Pairing of 23 active electrons in levels of a periodic 6×6 tight-binding lattice: quasi-spin bounds

Above one frozen level, the model keeps six levels at ε = 0, 1, 2, 3, 4, 5 (in model units), with room for 4, 4, 4, 10, 4, 4 time-reversed pairs. Of the 23 electrons, one in level 1 stays unpaired (seniority 1), and its fixed energy 0 is left out. With p_j pairs in level j, and S₊ = Σ S_j₊ creating a pair in any state,
H = 2 p₂ + 4 p₃ + 6 p₄ + 8 p₅ + 10 p₆ − G S₊S₋, G = 0.8.
Bound the lowest energy E in this sector.

Bounds are rounded outwards (lower ones down, upper ones up), and the terms that go into them to the safe side. Gaps come from the printed numbers, unless stated otherwise.

Blocking leaves Ω = 3, 4, 4, 10, 4, 4 places for 11 pairs. The levels are quasi-spins 3/2, 2, 2, 5, 2, 2, with S_j₊S_j₋ = p_j(Ω_j − p_j + 1). The Fermi sea p = (3, 4, 4, 0, 0, 0) gives E ≤ 24 − 0.8·(3·1 + 4·1 + 4·1) = 15.2. The total quasi-spin is ≤ 29/2, so its Casimir gives S₊S₋ ≤ 11·19 = 209 and E ≥ 24 − 0.8·209 = −143.2. The state φ that attains 209 fills each level to 11/29, and has energy (11/29)·156 − 167.2 ≤ −108.0.

Cauchy–Schwarz. With weights w = 0.13, 0.16, 0.16, 0.29, 0.13, 0.13 of sum 1, S₊S₋ ≤ Σ S_j₊S_j₋/w_j, so H ≥ Σ f_j(p_j) with convex f_j:
f₁ = −(0.8/0.13) p(4 − p), increments −18.5, −6.2, 6.2
f₂ = 2 p − (0.8/0.16) p(5 − p), increments −18.0, −8.0, 2.0, 12.0
f₃ = 4 p − (0.8/0.16) p(5 − p), increments −16.0, −6.0, 4.0, 14.0
f₄ = 6 p − (0.8/0.29) p(11 − p), increments −21.6, −16.1, −10.6, −5.0, …, 28.1
f₅ = 8 p − (0.8/0.13) p(5 − p), increments −16.6, −4.3, 8.0, 20.3
f₆ = 10 p − (0.8/0.13) p(5 − p), increments −14.6, −2.3, 10.0, 22.3
The 11 smallest increments end at −6.0 (next: −5.0) and give p = (2, 2, 2, 3, 1, 1), so E ≥ −24.62 − 26 − 22 − 48.21 − 16.62 − 14.62 ≥ −152.1.

Pair vibrations (RPA). Close the lowest three levels, with eleven pairs and energy 24. Let b = S_j₋/√Ω_j above and S_j₊/√Ω_j below. Then b†b is at most the number of excitations and [b, b†] ≤ 1, so Bogoliubov's sum of squares for true bosons, if stable, still bounds H from below. Give the bosons the coupling 0.057, and bound the other 0.743 of G by the Casimir. The modes solve
3/z + 4/(z − 2) + 4/(z − 4) + 10/(6 − z) + 4/(8 − z) + 4/(10 − z) = 1/0.057.
At z = 4.69 the left side is at most 0.64 + 1.49 + 5.80 + 7.64 + 1.21 + 0.76 < 1/0.057, so this chemical potential is stable, and the roots below that are ≤ 0.17, 2.28 and 4.69. Their shifts from the closed levels give the zero-point energy, so E ≥ 24 − (0.17 − 0) − (2.28 − 2) − (4.69 − 4) − 0.743·209 ≥ −132.5.

Two-level pieces. Write H as a sum of five pieces, each with one step of the spectrum and a share of G, so that E is at least the sum of their minima. With q pairs above level k, a piece is tridiagonal in q, for two quasi-spins that Perron–Frobenius makes maximal.
k | piece | quasi-spins | q | lowest ≥
1 | 2 q − 0.128 S₊S₋ | 3/2, 13 | 8 to 11 | −7.78
2 | 2 q − 0.184 S₊S₋ | 7/2, 11 | 4 to 11 | −22.78
3 | 2 q − 0.2 S₊S₋ | 11/2, 9 | 0 to 11 | −29.32
4 | 2 q − 0.168 S₊S₋ | 21/2, 4 | 0 to 8 | −30.14
5 | 2 q − 0.12 S₊S₋ | 25/2, 2 | 0 to 4 | −22.89
Piece 1 has diagonal (−3.84, −3.248, −2.144, −0.528) and off-diagonal −0.128·(√486, √680, √528). Shifted by 7.78, its pivots are 3.94, 2.51, 1.20, 0.038 > 0.
Piece 2 has diagonal (−7.272, −8.768, −9.528, −9.552, −8.84, −7.392, −5.208, −2.288) and off-diagonal −0.184·(√630, √1224, √1680, √1920, √1890, √1560, √924). Shifted by 22.78, its pivots are 15.5, 12.6, 9.97, 7.52, 5.30, 3.32, 1.65, 1.6 > 0.
Piece 5 has diagonal (−19.8, −17.68, −15.08, −12, −8.44) and off-diagonal −0.12·(√660, √960, √918, 24). Shifted by 22.89, its pivots are 3.09, 2.13, 1.33, 0.972, 5.9 > 0.
Summing all five, E ≥ −112.91.

Barta. No off-diagonal element of H is positive, so E is at least the least local energy Hψ/ψ of any ψ > 0. With the amplitude Π x_j^p_j on each placement of the 11 pairs, Hψ/ψ = Σ 2ε_j p_j − G[11 + (Σ p_j/x_j)(Σ (Ω_j − p_j) x_j)]. For x = 1, 0.923, 0.845, 0.769, 0.711, 0.657, the five lowest of the 1,847 fillings p and the highest are
(0, 0, 0, 3, 4, 4): 90 − 0.8·(11 + 15.6154·15.455) ≥ −111.87
(3, 4, 4, 0, 0, 0): 24 − 0.8·(11 + 12.0675·13.162) ≥ −111.87
(3, 4, 0, 4, 0, 0): 32 − 0.8·(11 + 12.53526·13.466) ≥ −111.84
(3, 4, 3, 1, 0, 0): 26 − 0.8·(11 + 12.1844·13.238) ≥ −111.84
(0, 0, 0, 4, 3, 4): 88 − 0.8·(11 + 15.5093·15.397) ≥ −111.84
(0, 4, 3, 0, 0, 4): 60 − 0.8·(11 + 13.9723·14.379) ≥ −109.53
So E ≥ −111.87.

The projected BCS state (S₁₊ + 0.91 S₂₊ + 0.84 S₃₊ + 0.77 S₄₊ + 0.7 S₅₊ + 0.65 S₆₊)¹¹|blocked⟩/11! has a squared norm of about 244045, the t¹¹ coefficient of (1 + t)³ (1 + 0.8281 t)⁴ (1 + 0.7056 t)⁴ (1 + 0.5929 t)¹⁰ (1 + 0.49 t)⁴ (1 + 0.4225 t)⁴. It has ⟨p⟩ ≈ 1.49, 1.79, 1.63, 3.65, 1.28, 1.15 and, from unrounded values, Σ 2ε_j⟨p_j⟩ ≤ 53.7927 and ⟨S₊S₋⟩ ≥ 205.6525, so E ≤ 53.7927 − 0.8·205.6525 ≤ −110.729. Barta's least and greatest local energies Hψ/ψ for a converged ψ > 0 (1,847 components, 70 ms) give −110.733 ≤ E ≤ −110.732, with ⟨p⟩ ≈ 1.49, 1.80, 1.62, 3.63, 1.29, 1.15. That upper bound is a gain of 125.932 on the sea, of which this projected state misses 0.0024%.

The column G = 0.8 gives the gap from each lower bound above to −110.732, as a share of that gain. The other two use their own gains, and retuned, unrounded bounds.
method | G = 0.2 | G = 0.8 | G = 3.2 | time
Casimir | 169% | 26% | 5.8% | <1 ms
Cauchy–Schwarz | 68% | 33% | 25% | 80 ms
bosons | 96% | 17% | 4.0% | 0.2 s
two-level pieces | 34% | 1.7% | 0.093% | 0.1 s
Barta | 20% | 0.90% | 0.047% | 80 ms